Ground state of 7 logarithmic charges on the interval (0, 1) beside 2 fixed charges

7 classical unit charges move on the interval (0, 1), with the pair energy −ln|x − x′|. Each also has the energy U(x) = −(1/2) ln|x| − (1/2) ln|x − 1|, from a charge 1/2 fixed at 0 and a charge 1/2 fixed at 1. Find the lowest energy E₀, and how close small clusters come to it from below.

Bounds are rounded outwards (lower ones down, upper ones up). Gaps come from the printed bounds.

With the order fixed, every term is convex, so the energy lies above its tangent plane and a stationary point is that sector's minimum. Following Stieltjes, let y = Π(x − x_i). The force on x_i from the other mobile charges is y″/(2y′), and must equal U′ = −(1/2)/x − (1/2)/(x − 1). So (x² − x)y″ + (2x − 1)y′ vanishes at all 7 zeros of y, and is a multiple of y. The leading power fixes the factor as 56.

The operator acts as x ↦ 2x − 1, x² ↦ 6x² − 4x, x³ ↦ 12x³ − 9x², x⁴ ↦ 20x⁴ − 16x³, x⁵ ↦ 30x⁵ − 25x⁴, x⁶ ↦ 42x⁶ − 36x⁵, x⁷ ↦ 56x⁷ − 49x⁶. Matching powers from the top, each coefficient is the one before times −7/2, −18/13, −25/36, −4/11, −9/50, −2/27, −1/56, so y is proportional to the shifted Jacobi polynomial 3432x⁷ − 12012x⁶ + 16632x⁵ − 11550x⁴ + 4200x³ − 756x² + 56x − 1, with zeros at 0.025, 0.129, 0.297, 0.5, 0.703, 0.871, 0.975.

The energy needs only symmetric functions. The discriminant Π(x_i − x_j)² is 2⁻¹⁸·3⁻¹·5⁵·7⁷·11⁻⁹·13⁻¹¹, while |y(0)| = 2⁻³·3⁻¹·11⁻¹·13⁻¹ and |y(1)| = 2⁻³·3⁻¹·11⁻¹·13⁻¹. So
E₀ = 12 ln 2 + 1.5 ln 3 − 2.5 ln 5 − 3.5 ln 7 + 5.5 ln 11 + 6.5 ln 13,
which lies between 28.991999 and 28.992000.

Cluster bounds, for comparison. Averaging over all subsets of m charges, E is 42/(m(m − 1)) times the mean energy of a subset in the weaker field tU, with t = (m − 1)/6. The same equation gives a subset's minimum. The last column is the gap per pair, relative to the unit coupling.
m | t | polynomial | best positions | minimum | factor | lower bound | gap
2 | 1/6 | 16x² − 16x + 1 | 0.067, 0.933 | 0.60594 | 21 | 12.724 | 77%
3 | 1/3 | 44x³ − 66x² + 24x − 1 | 0.048, 0.5, 0.952 | 2.94870 | 7 | 20.640 | 40%
4 | 1/2 | 128x⁴ − 256x³ + 160x² − 32x + 1 | 0.038, 0.309, 0.691, 0.962 | 6.93147 | 7/2 | 24.260 | 23%
5 | 2/3 | 380x⁵ − 950x⁴ + 836x³ − 304x² + 40x − 1 | 0.032, 0.215, 0.5, 0.785, 0.968 | 12.58585 | 21/10 | 26.430 | 12%
6 | 5/6 | 212992x⁶ − 638976x⁵ + 723840x⁴ − 382720x³ + 93840x² − 8976x + 187 | 0.028, 0.162, 0.378, 0.622, 0.838, 0.972 | 19.93416 | 7/5 | 27.907 | 5.2%